Size consistency of a 2-RDM bound: one B–C σ bond and one empty orbital of methylborane with its C–B bond stretched to 2.35 Å, far from 3 electrons in 4 orbitals of the cyanomethyl radical with its C1–H4 and C1–H5 bonds stretched to 1.70 Å

A. Methylborane (CH₅B, SMILES CB), with its C–B bond stretched from 1.56 to 2.35 Å. We keep 2 electrons in 3 atom-centred combinations of RHF/cc-pVDZ orbitals, and freeze the other 14. They are 1 = sp(C→B), 2 = sp(B→C), 3 = p(B).

B. The cyanomethyl radical (C₂H₂N, SMILES [CH2]C#N, with its heavy atoms numbered from the left), with its C1–H4 and C1–H5 bonds stretched from 1.07 to 1.70 Å. We keep 3 electrons in 4 localized ROHF/cc-pVDZ orbitals of the doublet, and freeze the other 18. Filled in the mean field: 4 = σ(C1–H5). Half filled: 5 = p(C1) − p(N). Empty: 6 = σ*(C1–H5), 7 = outer σ(C1–H5). Outer orbitals lie beyond the valence shells.

H = Σ h_pq E_pq + ½ Σ (pq|rs)(E_pq E_rs − δ_qr E_ps), where E_pq = a_p†a_q + b_p†b_q, and a and b annihilate up and down electrons. Our bounds are for this finite model, defined by these rounded integrals, with h_pq = h_qp, (pq|rs) = (qp|rs) = (rs|pq) and all others zero. All energies are in millihartree.
h11 = −762, h22 = −657, h33 = −521, h44 = −1453, h55 = −1150, h66 = −1078, h77 = −347, h12 = −156, h13 = 1, h23 = −1, h46 = −127, h47 = 141, h67 = 90
(11|11) = 655, (11|22) = 326, (11|33) = 245, (22|22) = 551, (22|33) = 445, (33|33) = 482, (44|44) = 531, (44|55) = 382, (44|66) = 516, (44|77) = 425, (55|55) = 486, (55|66) = 375, (55|77) = 354, (66|66) = 547, (66|77) = 419, (77|77) = 391
(12|12) = 10, (13|13) = 1, (23|23) = 42, (45|45) = 30, (46|46) = 157, (47|47) = 56, (56|56) = 19, (57|57) = 11, (67|67) = 70
(11|12) = −6, (11|23) = −1, (22|12) = 2, (33|12) = −8, (33|23) = −1, (44|46) = 24, (44|47) = −88, (44|67) = −18, (55|46) = 114, (55|47) = −54, (55|67) = −59, (66|46) = −11, (66|47) = −105, (77|46) = 38, (77|47) = −54, (77|67) = −22
(45|56) = 21, (45|57) = −2, (46|47) = −14, (46|67) = −93, (47|67) = 13, (56|57) = −5

A and B are so far apart that they don't interact, but we treat them as one system, with one electron removed, so N = 4. Does the error of a lower bound add over the two, and how cheaply can we bound the energy E of the lowest singlet to within 0.7, using no density matrix that covers a whole molecule? The variational 2-RDM (two-electron reduced density matrix) lower bound, or bootstrap, is a semidefinite program. Its unknowns are the one- and two-body moments (expectation values), and it minimizes ⟨H⟩ under conditions that the true state meets. The moments that it finds, the minimizer, need not be those of any state. They can be taken real, and averaged over spin rotations, the changes of orbitals' signs that leave H unchanged and a common phase of A's orbitals. We start with the sum rules ⟨N⟩ = 4, ⟨E_pq N⟩ = 4⟨E_pq⟩ and ⟨S²⟩ = 0, and with ⟨O†O⟩ ≥ 0 for every O that removes two electrons (the P condition), adds two (Q) or moves one (G). At each step we try further conditions, going on to larger ones, up to a limit, if none gains much. We shortlist them by their results, and from that list keep the cheapest that meets the target, or else the cheapest that gains at least half as much as the best.

For orbital 1, say, n1 = E11, m1 = 2 − n1, q1 = n1 − 1, S1 is its spin, and z1, s1 and d1 project on zero, single and double occupation. A configuration lists the number of electrons in each orbital. The upper bound comes from a trial state, here the lowest singlet eigenvector, at −3733.16. Its main configurations, with their weights rounded down, are 1102000 63.9%, 2002000 18.0%, 0202000 10.3%, 1101010 2.9%, 1100020 1.5%, 2001010 0.82%. Numbers are computed in floating point unless they are called proved. Proved bounds are rounded outwards. Unproved energies and gains can be off by 1 in their last digit, as we round them so that they add up. Working uses the printed numbers, an expectation value given without working uses the unrounded moments, and a 0 may be a small number rounded.

The best way to share the electrons is A with 2 electrons and spin 0, at −1292.5565, and B with 2 electrons and spin 0, at −2440.6078. On each alone, P, Q and G leave gaps of 0.00 and 0.00, which add up to 0.00. H has no terms that link A and B, so equally good minimizers can differ in the moments that do, and a difference or violation there may cost no energy.

Step 1. P, Q and G give −3758.78, which leaves a gap of 25.62. We show a few of the moments, rounded, in units of 10⁻³. We mostly pick ones that differ a lot from the trial state's, or that a test below depends on.
moment | meaning | trial state | minimizer
n5 | electrons in orbital 5 | 5 | 502
q1 | excess electrons in sp(C→B) of A | 83 | −114
q2 | excess electrons in sp(B→C) of A | −83 | −314
m4n5 | holes in σ(C1–H5) of B times electrons in orbital 5 | 10 | 232
m4n6 | holes in σ(C1–H5) of B times electrons in σ*(C1–H5) of B | 133 | 189
S1·S5 | spin correlation of sp(C→B) of A and orbital 5 | 0 | −234
E64² | a pair from σ(C1–H5) of B to σ*(C1–H5) of B | −287 | −381
Against the trial state, the minimizer changes the terms of H that move no electrons by −135.7. Among the others, it saves most on moving a pair from σ(C1–H5) of B to σ*(C1–H5) of B (−14.8).

From the trial state to the minimizer, A's mean number of electrons goes 2.0000 → 1.5726, its variance 0.0000 → 0.0362 and its squared spin 0.0000 → 0.4769. A's energy changes by +162.107, and B's by −187.724.

At each step we separately build a bound on each molecule's own energy, and may reserve a numbered test for one of them, even if other kinds of test promise more. To find the other numbered tests, we scan thousands of simple inequalities at the minimizer, and pick a few that it breaks, favouring short ones with a large estimated gain.

(1) An odd number of electrons in σ(C1–H5) of B and σ*(C1–H5) of B leaves a net spin. With Y = m4 − 2 n5 − n6 + 1 and T = S4 + S6, Y + 2Tz is odd, so its square is at least 1, and averaging over rotations gives 3Y² + 4T² ≥ 3.
⟨Y²⟩ = ⟨1 + 3 m4 − n6 + 2 z4 + 8 d5 + 2 d6 − 4 m4n5 − 2 m4n6 + 4 n5n6⟩ = 1000 + 3(189) − 108 + 2(51) + 8(5) + 2(47) − 4(232) − 2(189) + 4(29) = 505
⟨T²⟩ = ⟨¾ s4 + ¾ s6 + 2 S4·S6⟩ = ¾(87) + ¾(14) + 2(−9) ≈ 58
⟨3Y² + 4T² − 3⟩ = 3(505) + 4(58) − 3000 = −1253, which is impossible. The trial state gives 112.

(2) X = −q1 − q2 − n3, or 2 less the electrons in molecule A, takes integer values, so X² ≥ X.
⟨X⟩ = ⟨−q1 − q2 − n3⟩ = −(−114) − (−314) − 1 = 427
⟨X²⟩ = ⟨2 + n3 − s1 − s2 + 2 d3 + 2 q1q2 + 2 q1n3 + 2 q2n3⟩ = 2000 + 1 − 725 − 606 + 2(0) + 2(−224) + 2(−1) + 2(−1) = 218
⟨½X(X − 1)⟩ = ½(218) − ½(427) = −104.5, which is impossible. The trial state gives 0.

(3) Let F be the part of H on molecule A.
Diagonalizing it for each number of electrons and spin that can occur there, and rounding down to eighths, shows that F is at least: (0, 0) 0, (1, ½) −874.125, (2, 0) −1292.625, (2, 1) −1117.875, (3, ½) −1198.5, (3, 3/2) −977, (4, 0) −663.375, (4, 1) −608.375, (5, ½) 310.125, (6, 0) 1766.
With X = n1 + n2 + n3 − 2, it follows that F ≥ L = −1292.625 − 418 X. This is a subsystem constraint.
As plain numbers, the minimizer has ⟨F⟩ = −1130.45 and ⟨X⟩ = −0.4274, so ⟨F − L⟩ = −1130.45 + 1292.625 + 418(−0.4274) ≈ −16.48, which is impossible. The trial state gives 0.07.

Erdahl's T1 condition is ⟨O†O + OO†⟩ ≥ 0 for any sum O of products of three annihilators. The three-body terms cancel. T2 is like T1, but for products of a creator followed by two annihilators. Braces limit O to some orbitals. Three sets in braces give the orbitals for each of O's three factors. Doublet or quartet limits O to that spin. A triangle inequality says that the probabilities of an occupation pattern on three spin orbitals and of its opposite have a nonnegative sum.
A condition's cost is its number of Lagrange multipliers: one for an equation or inequality, and r(r + 1)/2 for each spin block with r rows, which makes 3724 for P, Q and G. Its least eigenvalue is that of its matrix at the current minimizer, in the moments' units, with a row for each distinct product of operators. Its gain is the rise in the bound when we add it and solve again.
We usually include T1 or T2 on one whole molecule, drawn at random. To search for good orbitals for another condition, we estimate the gains of many choices, solve with up to three of the most promising, and list the best. Other candidates may just take the orbitals of a numbered test. In all we solve with 13 conditions, and list 9.
condition | cost | least eigenvalue | gain
(3) alone | 1 | – | 15.23
T1 on {1,2} | 3 | −59 | 7.37
(2) for every choice of orbitals | 35 | – | 23.66
(1) for every choice of orbitals | 105 | – | 15.80
T1 on {1,2,4,5} | 220 | −59 | 7.68
quartet T2 on {1,2,4,5} | 300 | −54 | 7.11
T2 on {1,2,5}†{1,5}{2,4} | 378 | −54 | 5.68
T2 on {1,2,3} | 423 | 0.07 | 0.00
all triangle inequalities | 728 | −54 | 7.28
We keep (3) alone, and the gap falls to 10.39.

Step 2. The unit is now 10⁻⁴.
moment | meaning | trial state | minimizer
n5 | electrons in orbital 5 | 52 | 3469
m4n5 | holes in σ(C1–H5) of B times electrons in orbital 5 | 104 | 1768
m4n6 | holes in σ(C1–H5) of B times electrons in σ*(C1–H5) of B | 1328 | 1898
S1·S5 | spin correlation of sp(C→B) of A and orbital 5 | 0 | −1527
E64² | a pair from σ(C1–H5) of B to σ*(C1–H5) of B | −2867 | −3761

A's mean number of electrons goes 2.0000 → 1.6976, its variance 0.0000 → 0.0523 and its squared spin 0.0000 → 0.3459. A's energy changes by +126.35, and B's by −136.74.

(4) An odd number of electrons in molecule B leaves a net spin. With Y = m4 − n5 − n6 − n7 + 1 and T = S4 − S5 + S6 + S7, Y + 2Tz is odd, so 3Y² + 4T² ≥ 3.
⟨Y²⟩ = ⟨1 + 3 m4 − n5 − n6 − n7 + 2 z4 + 2 d5 + 2 d6 + 2 d7 − 2 m4n5 − 2 m4n6 − 2 m4n7 + 2 n5n6 + 2 n5n7 + 2 n6n7⟩ = 10000 + 3(1628) − 3469 − 1108 − 76 + 2(481) + 2(49) + 2(435) + 2(4) − 2(1768) − 2(1898) − 2(94) + 2(334) + 2(17) + 2(17) = 5385
⟨T²⟩ = ⟨¾ s4 + ¾ s5 + ¾ s6 + ¾ s7 − 2 S4·S5 + 2 S4·S6 + 2 S4·S7 − 2 S5·S6 − 2 S5·S7 + 2 S6·S7⟩ = ¾(667) + ¾(3370) + ¾(238) + ¾(68) − 2(244) + 2(−151) + 2(−43) − 2(56) − 2(4) + 2(−9) ≈ 2243
⟨3Y² + 4T² − 3⟩ = 3(5385) + 4(2243) − 30000 = −4873, which is impossible. The trial state gives 0.

(5) X = n5 + n6 − m4 − n7 takes integer values, so X² ≥ X.
⟨X⟩ = ⟨n5 + n6 − m4 − n7⟩ = 3469 + 1108 − 1628 − 76 = 2873
⟨X²⟩ = ⟨m4 + n5 + n6 + n7 + 2 z4 + 2 d5 + 2 d6 + 2 d7 − 2 m4n5 − 2 m4n6 + 2 m4n7 + 2 n5n6 − 2 n5n7 − 2 n6n7⟩ = 1628 + 3469 + 1108 + 76 + 2(481) + 2(49) + 2(435) + 2(4) − 2(1768) − 2(1898) + 2(94) + 2(334) − 2(17) − 2(17) = 1675
⟨½X(X − 1)⟩ = ½(1675) − ½(2873) = −599, which is impossible. The trial state gives 294. Mixing in 599/893 ≈ 67% of the trial state would repair it, so alone it can close at most that much of the gap.

We solve with 17 conditions, and list 9.
condition | cost | least eigenvalue | gain
(4) alone | 1 | – | 3.08
(5) alone | 1 | – | 2.83
(2) for every choice of orbitals | 35 | – | 8.57
T1 on {4,5,6} | 37 | −358 | 6.29
quartet T2 on {1,2}†{4,5,6}{5,6,7} | 78 | −267 | 0.96
T1 on {4,5}{5,6}{4,6,7} | 130 | −390 | 7.35
T1 on {4,5,6,7} | 220 | −390 | 7.46
T2 on {1,2,4}†{4,5}{5,6} | 276 | −249 | 1.19
quartet T2 on {1,2,3,5} | 300 | −197 | 2.61
We keep (2) for every choice of orbitals, and the gap falls to 1.82.

Step 3.
moment | meaning | trial state | minimizer
n5 | electrons in orbital 5 | 52 | 558
n5n6 | electrons in orbital 5 times electrons in σ*(C1–H5) of B | 0 | 614
S1·S5 | spin correlation of sp(C→B) of A and orbital 5 | 0 | −239
S2·S5 | spin correlation of sp(B→C) of A and orbital 5 | 0 | −134
E64 | an electron from σ(C1–H5) of B to σ*(C1–H5) of B | 2331 | 2299

A's mean number of electrons goes 2.0000 → 1.9470, its variance 0.0000 → 0.0502 and its squared spin 0.0000 → 0.0416. A's energy changes by +22.084, and B's by −23.906.

(6) An odd number of electrons in sp(C→B) of A and sp(B→C) of A leaves a net spin. With Y = q1 + q2 + 1 and T = S1 + S2 + 2 S5, Y + 2Tz is odd, so 3Y² + 4T² ≥ 3.
⟨Y²⟩ = ⟨3 + 2 q1 + 2 q2 − s1 − s2 + 2 q1q2⟩ = 30000 + 2(600) + 2(−1137) − 6901 − 6739 + 2(−2908) = 9470
⟨T²⟩ = ⟨¾ s1 + ¾ s2 + 3 s5 + 2 S1·S2 + 4 S1·S5 + 4 S2·S5⟩ = ¾(6901) + ¾(6739) + 3(470) + 2(−4907) + 4(−239) + 4(−134) = 334
⟨3Y² + 4T² − 3⟩ = 3(9470) + 4(334) − 30000 = −254, which is impossible. The trial state gives 0.

(7) This tests the amplitude for moving a pair from σ(C1–H5) of B to σ*(C1–H5) of B with the T2 operators u = E56a6, v = E56a4, w = E54a4 and x = n6a5, writing (u,v) for ⟨u†v + vu†⟩.
(u,u) = ⟨½ n5 + d6 − ½ n5n6⟩ = ½(558) + 259 − ½(614) = 231
(v,v) = ⟨n6 + ½ m4n5 − ½ m4n6 − ½ n5n6 − 2 S5·S6⟩ = 981 + ½(708) − ½(1535) − ½(614) − 2(33) = 194.5
(w,w) = ⟨1 − m4 − ½ n5 + z4 + ½ m4n5⟩ = 10000 − 1100 − ½(558) + 299 + ½(708) = 9274
(x,x) = ⟨n6 + 2 d6⟩ = 981 + 2(259) = 1499
(u,v) = ⟨½ E64n6 − ½ E64n5 − ½ E54E65⟩ = ½(−450) − ½(−144) − ½(−93) = −106.5
(u,w) = ⟨½ E64²⟩ = ½(−3035) = −1517.5
(u,x) = ⟨−E65²⟩ = −203
(v,w) = ⟨½ E64 − ½ E64m4 + ½ E54E65⟩ = ½(2299) − ½(−486) + ½(−93) = 1346
(v,x) = ⟨−½ E54E56⟩ = −½(−194) = 97
(w,x) = 0
For O = 8u − 5v + 2w + x, (O,O) = 64(231) + 25(194.5) + 4(9274) + 1499 − 80(−106.5) + 32(−1517.5) + 16(−203) − 20(1346) − 10(97) + 4(0) = −12936.5, which is impossible. The trial state gives 1214.

(8) Let F be the part of H on molecule B.
Diagonalizing it for each number of electrons and spin that can occur there shows that F is at least: (0, 0) 0, (1, ½) −1514.375, (2, 0) −2440.625, (2, 1) −2261.75, (3, ½) −2827.625, (3, 3/2) −2620.875, (4, 0) −2784.125, (4, 1) −2661.125, (4, 2) −1900, (5, ½) −2249.125, (5, 3/2) −1531.625, (6, 0) −1196.75, (6, 1) −779, (7, ½) 716.25, (8, 0) 3097.
With X = n4 + n5 + n6 + n7 − 2 and T = S4 + S5 + S6 + S7, it follows that F ≥ L = −2441.125 − 657 X + 218 X² + 69 T².
As plain numbers, the minimizer has ⟨F⟩ = −2464.51, ⟨X⟩ = 0.053, ⟨X²⟩ = 0.053 and ⟨T²⟩ = 0.0416, so ⟨F − L⟩ = −2464.51 + 2441.125 + 657(0.053) − 218(0.053) − 69(0.0416) ≈ −2.99, which is impossible. The trial state gives 0.52. So alone it can close at most 2.99/3.51 ≈ 85% of the gap.

We can ask that a few orbitals have a positive reduced density matrix, with only the electron numbers and spins that the other orbitals can complete. Its higher moments are new unknowns, shared with any other condition on those orbitals. The Brillouin conditions are ⟨[H, E_pq]⟩ = 0, which holds in any eigenstate. A density matrix has a row for each allowed state. Higher moments are chosen to make the least eigenvalue as large as possible, even where kept conditions share them.
We solve with 16 conditions, and list 10.
condition | cost | least eigenvalue | gain
(8) alone | 1 | – | 1.42
(7) alone | 1 | – | 0.38
(7) with any coefficients | 10 | −145 | 0.50
Brillouin conditions | 21 | – | 0.00
T2 on {5,6}†{6}{4,5,6} | 65 | −52 | 0.87
density matrix of {1,2,5} | 91 | −2.5 | 0.14
(6) for every choice of orbitals | 105 | – | 0.11
T1 on {4,5}{5,6}{4,6,7} | 130 | −99 | 1.63
T1 on {4,5,6,7} | 220 | −103 | 1.75
quartet T2 on {4,5,6,7} | 300 | −75 | 1.10
We keep (8) alone, and the gap falls to 0.40.

In place of our additions, the density matrices of {1,2,3} and {4,5,6,7} would treat each molecule exactly, cost 598 and leave 0.00. Since H conserves A's number of electrons, we could also fix it with further sum rules, and take the least of the bounds for all possible numbers. For those nearest the trial state's, P, Q and G alone then give −3702.90 for 1, −3733.16 for 2 and −2713.58 for 3.

T2′ extends T2 by letting each of its two squares add its own single annihilators, on any of the same orbitals, to O.
Our three additions cost 37, and meet the target. Leaving out each addition in turn would lose 0.00, 9.99 and 1.42. So (3), the costliest that the target can spare, could now be dropped, which would save 1 and leave a gap of 0.40. For comparison, P, Q and G would leave 3.93 with all of T1 at a cost of 6958, or 4.96 with all of T2′ at a cost of 74781.

For the conditions that we kept, the Lagrange multipliers write H as a constant plus terms with nonnegative expectation values (a sum-of-squares certificate, too long to print). Rounding them and the trial state, checking in exact arithmetic and rounding the result outwards proves −3733.57 ≤ E ≤ −3733.16.
Evaluating the certificate in the trial state shows where the remaining gap is, rounded so as to add up: 0.04 in Q, 0.01 in G and 0.35 in (8). The other conditions have under 0.01 each.